H in a tube of radius 15, m = 2: a lower bound from the local energy, built term by term

An electron moves at distance r from a charge 1 fixed at the origin, and at distance ρ from the z axis. A hard wall confines it to ρ ≤ 15. E is the lowest level with angular momentum 2 about the z axis. In atomic units
  H = −∇²/2 + V, with V = −1/r.
A large variational calculation gives E ≈ −0.0489126 (computed). The task is to prove a lower bound without a basis set.

The configurations are 0 ≤ ρ ≤ r with ρ ≤ 15. The lowest state is unique and has no nodes beyond those that its symmetry forces, so it is χ times a function of r and ρ, where χ = (x + iy)². As ∇²χ = 0, ∇²(χf) = χΔf, where Δf = ∇²f + 2∇χ·∇f/χ. Then
  |∇r|² = 1, |∇ρ|² = 1, ∇r·∇ρ = ρ/r, Δr = 6/r, Δρ = 5/ρ.

The local energy of φ = χ exp(−S) is
  W = Hφ/φ = V + ΔS/2 − |∇S|²/2.
For any state ψ of this form, integration by parts gives ⟨ψ|H − W|ψ⟩ = ∫|∇ψ − ψ∇φ/φ|²/2 ≥ 0, so E ≥ inf W (Barta's inequality). Here S must be finite inside the region. It may have cusps, but no kink across a surface, which would add a delta function to W. W is concave in the coefficients of S, so optimizing them is a convex problem with one constraint for each configuration, and only a few constraints are active. Adding a multiple of f to S changes W at the rate Δf/2 − ∇S·∇f. It can raise the best bound by at most its coefficient times the sum of these rates, weighted by the active constraints' Lagrange multipliers. Limits are for ε → 0⁺. Where W diverges, the constraint is that its leading coefficient is not negative, and the rates are those of that coefficient. The rates use the printed coefficients. Multipliers and optimized values are only computed. The multipliers add up to 1, apart from those where W diverges, and negligible ones are left out. “Proved” means that W ≥ the bound, with its denominators cleared, was verified rigorously for all configurations by Bernstein subdivision. Proved bounds are rounded down, and the gaps and their percentages come from the bounds and E as printed.

Start with S = αr + β ln(225 − ρ²), for which
  W = (3α − 1)/r − α²/2 − 6β/(225 − ρ²) + 2αβρ²/(r(225 − ρ²)) − 2(β² + β)ρ²/(225 − ρ²)².
With β = −0.2 and α = 0.334, E ≥ −0.0547 is proved, which leaves a gap of 0.0058 to the computed E.
At the optimum, the active constraints are:
  (1) r = 10.6, ρ = 10.6 (perpendicular to the axis): multiplier 1
  (2) r = ε, ρ = 0 (at the origin, along the axis): εW → 3α − 1, multiplier 0.031
Constraint (1) lies on r = ρ, where
  W = (3α − 1)/ρ − 6β/(225 − ρ²) − 2βρ²/(225 − ρ²)² − (α − 2βρ/(225 − ρ²))²/2.

Each new term comes from a scan of simple ones, with constants sized from the variational wave function. Every candidate in turn is added, with all the coefficients roughly optimized, and one is picked by how much of the gap it closes, with a penalty for a long Δf. The other candidates shown are sampled afterwards, favouring those that gain, but leaving out any that beat it or nearly tie. Pairs of the candidates shown are tried too, though some may be skipped. A pair is kept only if it looks clearly better than those tried that include the term picked and have no tiny coefficient. The search also tries dropping a term that it added earlier, or changing any constant in it. These tries are reported only when they are adopted.

Round 1. About 70 candidates are tried for a term γf, including these:
  f = ρ²/(10 + r)², Δf = 12/(10 + r)² − 20ρ²/(r(10 + r)³) + 6ρ²/(10 + r)⁴.
  f = ρ³/r, Δf = 21ρ/r − 10ρ³/r³.
  f = ρ²/(30 + r)², Δf = 12/(30 + r)² − 20ρ²/(r(30 + r)³) + 6ρ²/(30 + r)⁴.
  f = r³, Δf = 24r. It makes ε⁴W → −9γ²/2 at r = 1/ε, ρ = 0, so γ = 0.
  f = ρ⁴/r², Δf = 32ρ²/r² − 22ρ⁴/r⁴.
With all the coefficients optimized again:
  f | rates at (1), (2) | weighted sum | best γ | bound
  ρ²/(10 + r)² | −0.0051, 0 | −0.0051 | −0.26 | −0.0537
  ρ³/r | −2.4, 0 | −2.4 | −0.0026 | −0.0503
  ρ²/(30 + r)² | −0.0014, 0 | −0.0014 | −2.3 | −0.0524
  ρ⁴/r² | −2.9, 0 | −2.9 | −0.0023 | −0.0510
Keep ρ³/r, so that S = αr + β ln(225 − ρ²) + γρ³/r.
With γ = −0.0025, β = −0.82 and α = 0.3334, E ≥ −0.05035 is proved, which leaves a gap of 0.0014.
At the optimum, the active constraints are:
  (1) r = 6.4, ρ = 5.3 (at 56° to the axis): multiplier 0.67
  (2) r = 11.9, ρ = 11.9 (perpendicular to the axis): multiplier 0.33
  (3) r = ε, ρ = 0 (at the origin, along the axis): εW → 3α − 1, multiplier 0.0013

Round 2. About 70 candidates are tried for a term δf, including these:
  f = ρ⁴/(3 + r)³, Δf = 32ρ²/(3 + r)³ − 42ρ⁴/(r(3 + r)⁴) + 12ρ⁴/(3 + r)⁵.
  f = ρ⁴, Δf = 32ρ².
  f = rρ²/(30 + r), Δf = 12r/(30 + r) + 10ρ²/(r(30 + r)) − 12ρ²/(30 + r)² + 2rρ²/(30 + r)³.
  f = ln(50 + ρ²), Δf = 12/(50 + ρ²) − 4ρ²/(50 + ρ²)².
  f = ρ²/(3 + r), Δf = 12/(3 + r) − 10ρ²/(r(3 + r)²) + 2ρ²/(3 + r)³.
With all the coefficients optimized again:
  f | rates at (1), (2), (3) | weighted sum | best δ | bound
  ρ⁴/(3 + r)³ | 0.17, −0.28, 0 | 0.022 | 0.028 | −0.04985
  ρ⁴ | 270, −1200, 0 | −220 | −0.0000033 | −0.05002
  rρ²/(30 + r) | 0.76, −2.0, 0 | −0.15 | −0.0033 | −0.05004
  ln(50 + ρ²) | 0.028, −0.039, 0 | 0.0059 | 0.015 | −0.05030
  ρ²/(3 + r) | 0.20, −0.31, 0 | 0.032 | 0.0056 | −0.05026
Keep ρ⁴/(3 + r)³, so that S = αr + β ln(225 − ρ²) + γρ³/r + δρ⁴/(3 + r)³.
With δ = 0.03, γ = −0.00465, β = −0.96 and α = 0.335, E ≥ −0.04988 is proved, which leaves a gap of 0.00097.
At the optimum, the active constraints are:
  (1) r = 6.9, ρ = 5.6 (at 54° to the axis): multiplier 0.502
  (2) r = 8.1, ρ = 8.1 (perpendicular to the axis): multiplier 0.35
  (3) r = 12.6, ρ = 12.6 (perpendicular to the axis): multiplier 0.14
  (4) r = 1.3, ρ = 1 (at 50° to the axis): multiplier 0.008

Round 3. About 60 candidates are tried for a term ηf, including these:
  f = rρ²/(200 + r²), Δf = 12r/(200 + r²) + 10ρ²/(r(200 + r²)) − 26rρ²/(200 + r²)² + 8r³ρ²/(200 + r²)³.
  f = ρ⁴/(30 + r)³, Δf = 32ρ²/(30 + r)³ − 42ρ⁴/(r(30 + r)⁴) + 12ρ⁴/(30 + r)⁵.
  f = r²ρ²/(100 + r²), Δf = 12r²/(100 + r²) + 22ρ²/(100 + r²) − 30r²ρ²/(100 + r²)² + 8r⁴ρ²/(100 + r²)³.
  f = ρ⁴.
  f = ρ⁶/r⁵, Δf = 60ρ⁴/r⁵ − 60ρ⁶/r⁷.
With all the coefficients optimized again:
  f | rates at (1), (2), (3), (4) | weighted sum | best η | bound
  rρ²/(200 + r²) | 0.0970, 0.0108, −0.357, 0.0523 | 0.0029 | no gain (meaning under about 1% of what is left to gain)
  ρ⁴/(30 + r)³ | 0.0049, 0.0018, −0.028, 0.00047 | −0.00083 | −0.11 | −0.04981
  r²ρ²/(100 + r²) | 1.57, 0.735, −7.33, 0.188 | 0.021 | no gain
  ρ⁴ | 300, 250, −2300, 15 | −84 | −0.0000016 | −0.04978
  ρ⁶/r⁵ | 0.53, −0.38, −0.61, 3.2 | 0.073 | 0.00091 | −0.04982
Keep ρ⁴, so that S = αr + β ln(225 − ρ²) + γρ³/r + δρ⁴/(3 + r)³ + ηρ⁴.
With η = −0.000002, δ = 0.018, γ = −0.0039, β = −0.992 and α = 0.3338, E ≥ −0.0498 is proved, which leaves a gap of 0.00089.
At the optimum, the active constraints are:
  (1) r = 7.6, ρ = 6.7 (at 62° to the axis): multiplier 0.651
  (2) r = 9, ρ = 9 (perpendicular to the axis): multiplier 0.27
  (3) r = 13.1, ρ = 13.1 (perpendicular to the axis): multiplier 0.07
  (4) r = 0.8, ρ = 0.6 (at 49° to the axis): multiplier 0.009

Round 4. About 60 candidates are tried for a term ζf, including these:
  f = ln(30 + r²), Δf = 14/(30 + r²) − 4r²/(30 + r²)².
  f = r²/(3 + r), Δf = 14/(3 + r) − 10r/(3 + r)² + 2r²/(3 + r)³.
  f = ln(3 + ρ), Δf = 5/(ρ(3 + ρ)) − 1/(3 + ρ)². It makes εW → 5ζ/6 at r = 2 + ε, ρ = ε, so ζ ≥ 0.
  f = ρ²/(50 + ρ²), Δf = 12/(50 + ρ²) − 20ρ²/(50 + ρ²)² + 8ρ⁴/(50 + ρ²)³.
With all the coefficients optimized again:
  f | rates at (1), (2), (3), (4) | weighted sum | best ζ | bound
  ln(30 + r²) | 0.0018, −0.014, −0.067, 0.21 | −0.0054 | −0.19 | −0.04954
  r²/(3 + r) | 0.036, −0.053, −0.47, 1.5 | −0.010 | −0.0076 | −0.04974
  ln(3 + ρ) | −0.000357, −0.0132, −0.0345, 1.05 | 0.0032 | no gain
  ρ²/(50 + ρ²) | −0.0014, −0.010, −0.016, 0.11 | −0.0037 | −0.031 | −0.04970
Keep ln(30 + r²), so that S = αr + β ln(225 − ρ²) + γρ³/r + δρ⁴/(3 + r)³ + ηρ⁴ + ζ ln(30 + r²).
With ζ = −0.2, η = −0.0000026, δ = 0.028, γ = −0.00463, β = −1 and α = 0.373, E ≥ −0.04956 is proved, which leaves a gap of 0.00065.

In all, S = 0.373r − ln(225 − ρ²) − 0.00463ρ³/r + 0.028ρ⁴/(3 + r)³ − 0.0000026ρ⁴ − 0.2 ln(30 + r²)
gives E ≥ −0.04956. The gap is 11% of the first one. Optimized, all the terms give −0.04954, and leaving out one that was added earlier would give:
  without ρ³/r: −0.05064
  without ρ⁴/(3 + r)³: −0.04971
  without ρ⁴: −0.04980